Weighted cluster bounds for the ionic Hubbard model on a chain with four-rings and four sites per cell at n = 3/4

Spin-½ electrons move on an infinite one-dimensional lattice with sites A, B, C and D in each cell. Each cell's bonds, with the far end's cell offset in brackets, are of seven types:
  α: A–B
  β: A–C
  γ: B–D
  δ: C–D
  ζ: A–B(1)
  θ: B–D(1)
  ι: D–C(1)
Coordination numbers are 3 for A and C, and 4 for B and D.

  H = −Σ_bonds t T_ij + Σ_sites [U d_i + ε n_i],

with T_ij = Σ_σ (c†_iσ c_jσ + h.c.), n_i = n_i↑ + n_i↓ and d_i = n_i↑ n_i↓. Here t = 1 and U = 12; ε = 1 on A and D; ε = −1 on B and C. There are n = 3/4 electrons per site, or 3 per cell, and e is the ground-state energy per site. How well do clusters of 2 to 7 sites, and stars, bound e from below?

Bounds are rounded outwards (lower ones down, upper ones up), and levels are rounded down unless marked “about”. Unless stated otherwise, gaps and percentages come from the printed numbers.

Single bonds. Sharing each site's terms equally among its bonds writes H − μ Σ n_i, with μ = 0.4, as a sum of two-site operators h.
  α, 1 per cell (1 = A, 2 = B): h = −T_12 + 4 d_1 + 3 d_2 + 0.2 n_1 − 0.35 n_2. Its lowest level, with one electron, is −0.075 − 0.025√1721 ≥ −1.1122.
  β, 1 per cell (1 = A, 2 = C): h = −T_12 + 4(d_1 + d_2) + 0.2 n_1 − (7/15) n_2. Its lowest level, with one electron, is −2/15 − (1/3)√10 ≥ −1.1875.
  γ, 1 per cell (1 = B, 2 = D): h = −T_12 + 3(d_1 + d_2) − 0.35 n_1 + 0.15 n_2. Its lowest level, with two electrons, is −1.2126.
  δ, 1 per cell (1 = C, 2 = D): h = −T_12 + 4 d_1 + 3 d_2 − (7/15) n_1 + 0.15 n_2. Its lowest level, with two electrons, is −1.2248.
  ζ, 1 per cell (1 = A, 2 = B): the same h as α.
  θ, 1 per cell (1 = B, 2 = D): the same h as γ.
  ι, 1 per cell (1 = D, 2 = C): h = −T_12 + 3 d_1 + 4 d_2 + 0.15 n_1 − (7/15) n_2. Its lowest level, with two electrons, is −1.2248.
A cell has ⟨Σ n_i⟩ = 3, so e ≥ [−1.1122 − 1.1875 − 1.2126 − 1.2248 − 1.1122 − 1.2126 − 1.2248 + 0.4 × 3]/4 ≥ −1.7717.

Stars. Give each site its own terms, with μ = 1.5, and half of each of its bonds. Its neighbours then enter through a single orbital 2, with hopping ½√(Σt²).
  A: Σt² = 3 × 1², so h = −√0.75 T_12 + 12 d_1 − 0.5 n_1, with lowest level −1.5730 at N = 2.
  B: Σt² = 4 × 1², so h = −T_12 + 12 d_1 − 2.5 n_1, with lowest level −3.3002 at N = 2.
  C: Σt² = 3 × 1², so h = −√0.75 T_12 + 12 d_1 − 2.5 n_1, with lowest level −3.1277 at N = 2.
  D: Σt² = 4 × 1², so h = −T_12 + 12 d_1 − 0.5 n_1, with lowest level −1.7801 at N = 2.
So e ≥ [−1.5730 − 3.3002 − 3.1277 − 1.7801 + 1.5 × 3]/4 ≥ −1.3203.

Upper bounds come from trial states. Uncorrelated sites, filled at random so as to minimize just the on-site terms, have energy −0.25. A Hartree–Fock state (local spins up to 0.46, a net spin of 0.12 per site) gives e ≤ −0.6718. Matrix-product states of bond dimension 16, 40 and 100 give e ≤ −0.7963, −0.8297 and −0.8446. A gap is the distance from a lower bound to −0.8446, relative to the energy −0.25 + 0.8446 = 0.5946 gained over the uncorrelated sites.

Anderson's clusters. Averaging a ground state over the lattice's symmetries keeps its energy and gives equivalent terms equal means. So if a cluster operator h has the same total coefficient, for each type of term, as one cell of H − μ Σ n_i, then 4e − 3μ = ⟨h⟩, which is at least the lowest level λ of h over all sectors of particle number and Sᶻ. Each bound has its own best μ, and a cluster's means refer to a mixture of the lowest states of h with the right density. Several clusters (I, II, …) may share h, and then their λ add. In equal sharing, each of them counts once for every symmetric copy that it has per cell. The table gives the lower bound on e when each total is shared equally, and when the shares are optimized. Sites are named by position, so B1 is site B of cell 1.
row | sites | shape | bonds | largest sector | equal weights | optimized | gap | seconds
(a) | A0 B0 D0; A0 C0 D0; A0 B1 D2; B0 D0 C1 | path; path; path; path | 1α 1γ; 1β 1δ; 1ζ 1θ; 1γ 1ι | 9 | −1.6798 | −1.5736 | 123% | 0.2
(b) | A0 B0 C0; D0 C1 D1; A0 B1 D1; A0 B0 D1 | path; path; path; path | 1α 1β; 1δ 1ι; 1γ 1ζ; 1α 1θ | 9 | −1.6768 | −1.5760 | 123% | 0.2
(c) | A0 B0 C0 D0; A0 B1 D2 C3 | 4-ring; path | 1α 1β 1γ 1δ; 1ζ 1θ 1ι | 36 | −1.3121 | −1.2965 | 76% | 0.1
(d) | A0 B0 C0 D0 C1; A0 B0 B1 C1 D1 | 4-ring, one dangling site; 4-ring, one dangling site | 1α 1β 1γ 1δ 1ι; 1α 1γ 1δ 1ζ 1θ | 100 | −1.2680 | −1.2117 | 62% | 0.4
(e) | A0 B0 C0 D0 B1; B0 B1 C1 D1 C2 | 4-ring, one dangling site; star | 1α 1β 1γ 1δ 1ζ; 1γ 1δ 1θ 1ι | 100 | −1.2405 | −1.1669 | 54% | 0.4
(f) | A0 B0 C0 D0 C1 D1; A0 B0 A1 B1 C1 D1 | two 4-rings; two 4-rings | 1α 1β 1γ 2δ 1θ 1ι; 2α 1β 1γ 1δ 1ζ 1θ | 400 | −1.1710 | −1.1332 | 49% | 1
(g) | D0 A1 B1 C1 D1 B2; A0 A1 B1 C1 D1 D2 | 4-ring, two dangling sites; 4-ring, two dangling sites | 1α 1β 1γ 1δ 1ζ 1ι; 1α 1β 1γ 1δ 1ζ 1θ | 400 | −1.2584 | −1.1221 | 47% | 1
(h) | A0 B0 C0 D0 B1 C1 D1 | three 4-rings | 1α 1β 2γ 2δ 1ζ 1θ 1ι | 1225 | −1.0772 | −1.0659 | 37% | 1
(i) | A0 D0 A1 B1 C1 D1 D2 | 4-ring, three dangling sites | 1α 1β 1γ 1δ 1ζ 1θ 1ι | 1225 | −1.0930 | −1.0825 | 40% | 1
With equal weights (g) loses to some smaller cluster.

Number the sites as listed, from 1. Row (c) has bonds α 12, β 13, γ 24, δ 34 in I and ζ 12, θ 23, ι 34 in II. Its optimized weights, at μ = 1.38, round to
  h on I = −T_12 − T_13 − T_24 − T_34 + 6.8 d_1 + 5.19 d_2 + 7.66 d_3 + 4.82 d_4 − 0.41 n_1 − 0.83 n_2 − 1.34 n_3 − 0.29 n_4.
  h on II = −T_12 − T_23 − T_34 + 5.2 d_1 + 6.81 d_2 + 4.34 d_4 + 7.18 d_3 + 0.03 n_1 − 1.55 n_2 − 1.04 n_4 − 0.09 n_3.
With 0, 1, 2, … electrons the lowest levels are about 0.00, −2.77, −4.800, −4.817, −4.51, −0.39, 4.24, 10.95, 18.73 on I; 0.00, −2.52, −4.16, −4.509, −4.17, −0.56, 4.16, 10.45, 18.23 on II. The proved minima give e ≥ [−4.8169 − 4.5090 + 1.38 × 3]/4 ≥ −1.2965.

Row (h) has bonds α 12, β 13, γ 24 57, δ 34 67, ζ 15, θ 27, ι 46. In its certificate, at μ = 1.61, h is the sum over rows of the coefficient times the average of the operators.
operators | equal share | mean at equal shares (uncertified) | optimized coefficient, rounded
T_ij on γ bonds, total −1:
  T_24 | 1/2 | 0.40 | −0.48
  T_57 | 1/2 | 0.33 | −0.52
T_ij on δ bonds, total −1:
  T_34 | 1/2 | 0.46 | −0.41
  T_67 | 1/2 | 0.41 | −0.59
d_i on B, total 12:
  d_2 | 1/2 | 0.04 | 7.42
  d_5 | 1/2 | 0.02 | 4.58
d_i on C, total 12:
  d_3 | 1/2 | 0.01 | 4.52
  d_6 | 1/2 | 0.04 | 7.48
d_i on D, total 12:
  d_4 | 1/2 | 0.02 | 6.16
  d_7 | 1/2 | 0.02 | 5.84
n_i on B, total −2.61:
  n_2 | 1/2 | 0.82 | −1.64
  n_5 | 1/2 | 0.87 | −0.97
n_i on C, total −2.61:
  n_3 | 1/2 | 0.87 | −1.17
  n_6 | 1/2 | 0.90 | −1.44
n_i on D, total −0.61:
  n_4 | 1/2 | 0.70 | −0.21
  n_7 | 1/2 | 0.62 | −0.4
The terms that leave no choice add −T_12 − T_13 − T_15 − T_27 − T_46 + 12 d_1 − 0.61 n_1.
The levels are about 0.00, −3.14, −5.71, −7.43, −8.59, −9.092, −9.095, −8.73, −5.51, −1.42, 3.52, 9.10, 15.80, 23.31, 35.12. The proved minimum gives e ≥ [−9.0946 + 1.61 × 3]/4 ≥ −1.0662. A separate certificate, not shown, has less rounded coefficients, and its own minimum over all particle numbers gives −1.0659. Equal weights let ⟨n_4⟩ exceed ⟨n_7⟩ by 0.08, and the optimum brings both to about 0.66.

Reweighting (h) gains 0.0113, or 4.9% of its gap at equal weights. By the unrounded bounds of separate runs, reweighting only d_i gives 48% of that gain, only n_i gives 21% and only T_ij gives 5%. Reweighting all but d_i gives 29%, all but n_i gives 58% and all but T_ij gives 89%.

The gap 0.2213 of (h) splits among the terms of H by the difference of their uncertified means:
term | coefficient per site | mean in the bound | in the best trial state | part of the gap
T_ij on α bonds | −0.25 | 0.5461 | 0.5236 | 0.006
T_ij on β bonds | −0.25 | 0.7025 | 0.6606 | 0.010
T_ij on γ bonds | −0.25 | 0.3798 | 0.5253 | −0.036
T_ij on δ bonds | −0.25 | 0.4467 | 0.5332 | −0.022
T_ij on ζ bonds | −0.25 | 0.9074 | 0.4669 | 0.110
T_ij on θ bonds | −0.25 | 0.9676 | 0.4298 | 0.134
T_ij on ι bonds | −0.25 | 0.9435 | 0.4913 | 0.113
d_i on A | 3 | 0.0119 | 0.0092 | −0.008
d_i on B | 3 | 0.0328 | 0.0217 | −0.033
d_i on C | 3 | 0.0261 | 0.0221 | −0.012
d_i on D | 3 | 0.0183 | 0.0086 | −0.029
n_i on A | 0.25 | 0.6244 | 0.6699 | 0.011
n_i on B | −0.25 | 0.8377 | 0.8591 | −0.005
n_i on C | −0.25 | 0.8816 | 0.8840 | −0.001
n_i on D | 0.25 | 0.6563 | 0.5870 | −0.017

Result: −1.0659 ≤ e ≤ −0.8446, a gap of 37%. The lower bound comes from the separate certificate for row (h). The best mean-field energy found, −0.6718, is too high by 0.1728 to 0.3941.